A parabolic quantum dot with Rashba coupling in a magnetic field

An electron in the continuum plane has H = ½π² + 4.5r² + 0.25(σ_xπ_y − σ_yπ_x), with π = p + 1.25(−y, x) for a field B = 2.5, Pauli matrices σ and ħ = m = e = 1. Enclose E, the lowest level with J = L_z + σ_z/2 = 3/2.

Bounds, including intermediate ones, are rounded outwards (lower ones down, upper ones up). Relative gaps and percentages come from the printed numbers.

The Fock–Darwin frequencies are Ω = √(9 + 1.5625) = 3.25 and Ω ± B/2 = 4.5 and 2. With n₊ and n₋ circular quanta, L_z = n₊ − n₋ and the energy is 3.25 + 4.5n₊ + 2n₋. The coupling raises n₊ while turning ↑ to ↓, with the squared element (0.25·4.5)²(n₊ + 1)/3.25 = (81/208)(n₊ + 1), and raises n₋ while turning ↓ to ↑, with (1/13)(n₋ + 1). The sector is a chain with energies aᵢ and bonds bᵢ from i to i + 1:
i | n₊, n₋, spin | aᵢ | bᵢ²
0 | 1, 0, ↑ | 7.75 | 81/104
1 | 2, 0, ↓ | 12.25 | 1/13
2 | 2, 1, ↑ | 14.25 | 243/208
3 | 3, 1, ↓ | 18.75 | 2/13
4 | 3, 2, ↑ | 20.75 | 81/52
5 | 4, 2, ↓ | 25.25 | 3/13

Read as a gauge field, the coupling costs 0.0625, and the diamagnetic inequality gives H ≥ 3 − 0.0625 = 2.9375. Completing a square on each mode instead leaves 3.25 − 9/104 for ↑ and 3.25 − 1/26 for ↓, so H ≥ 329/104.

Cutting the chain gives upper bounds. For lower bounds, Cauchy–Schwarz trades each bond b of the tail for shifts −w and −b²/w of its two sites. If the tail then stays above ε, there are at most as many levels below ε as negative pivots dᵢ = aᵢ − ε − bᵢ²/dᵢ₊₁.

Keep 3 sites, with w alternating between 0.11 and 0.012 from b₂ on. Site 3 becomes 18.75 − 0.012 − (243/208)/0.11 ≥ 8.1173706, and site 4 becomes 20.75 − 0.11 − (2/13)/0.012 ≥ 7.8194871. Every two sites these rise by 3.0 and 0.090. At ε = 7.5827063:
  d₂ = 6.6672937 − 0.11 ≈ 6.557294
  d₁ = 4.6672937 − (1/13)/6.557294 ≈ 4.65556278
  d₀ = 0.1672937 − (81/104)/4.65556278 ≈ 0.000000036
With no negative pivots, E ≥ 7.5827063. The plain cut at ε = 7.5827131 has
  d₂ = 6.6672869
  d₁ = 4.6672869 − (1/13)/6.667287 ≈ 4.65574951
  d₀ = 0.1672869 − (81/104)/4.65574951 ≈ −0.000000054
With one negative pivot, E ≤ 7.5827131.

Keep 4 sites, with w alternating between 0.012 and 0.089 from b₃ on. Site 4 becomes 20.75 − 0.089 − (2/13)/0.012 ≥ 7.8404871794, and site 5 becomes 25.25 − 0.012 − (81/52)/0.089 ≥ 7.7358392394. Every two sites these rise by 0.090 and 2.1. At ε = 7.5827066620:
  d₃ = 11.167293338 − 0.012 ≈ 11.15529334
  d₂ = 6.667293338 − (243/208)/11.15529334 ≈ 6.562565547
  d₁ = 4.667293338 − (1/13)/6.562565547 ≈ 4.65557184335
  d₀ = 0.167293338 − (81/104)/4.65557184335 ≈ 0.000000000027
With no negative pivots, E ≥ 7.5827066620. The plain cut at ε = 7.5827066690 has
  d₃ = 11.167293331
  d₂ = 6.667293331 − (243/208)/11.16729333 ≈ 6.5626780768
  d₁ = 4.667293331 − (1/13)/6.5626780768 ≈ 4.655572037342
  d₀ = 0.167293331 − (81/104)/4.655572037342 ≈ −0.0000000000019
With one negative pivot, E ≤ 7.5827066690.

In exact arithmetic, with gaps relative to the oscillator energy 3.25:
sites | first w | lower | upper | relative gap | seconds
1 | 0.17 | 7.57 | 7.76 | 0.058 | 0.03
2 | 0.012 | 7.58269 | 7.58312 | 1.3e-4 | 0.04
3 | 0.11 | 7.5827063 | 7.5827131 | 2.1e-6 | 0.04
4 | 0.012 | 7.5827066620 | 7.5827066690 | 2.2e-9 | 0.04

The eigenstate's weights on sites 0 to 3 are about 0.9652, 0.0347, 6.2e-5 and 5.8e-7 (uncertified). They give ⟨σ_z⟩ ≈ 0.931. Second-order perturbation theory from site 0 gives 7.75 − (81/104)/4.5 ≈ 7.57692, which is below the best lower bound by 0.18% of 3.25.

The lowest level at six values of J:
J | without the coupling | lower | upper
3/2 | 7.75 | 7.58270 | 7.58271
1/2 | 3.25 | 3.16484 | 3.16485
−1/2 | 3.25 | 3.21113 | 3.21114
−3/2 | 5.25 | 5.17371 | 5.17372
−5/2 | 7.25 | 7.13760 | 7.13761
−7/2 | 9.25 | 9.10266 | 9.10267
Of these, J = 1/2 is the lowest. Any other J has n₊ ≥ 2 or n₋ ≥ 4, so its quanta carry at least 8. Completing squares with a share 0.1 of that energy absorbs the coupling, and leaves at least 3.25 + 0.9·8 + min(−(9/104)/0.1, −(1/26)/0.1) ≥ 9.584, so J = 1/2 is the ground state.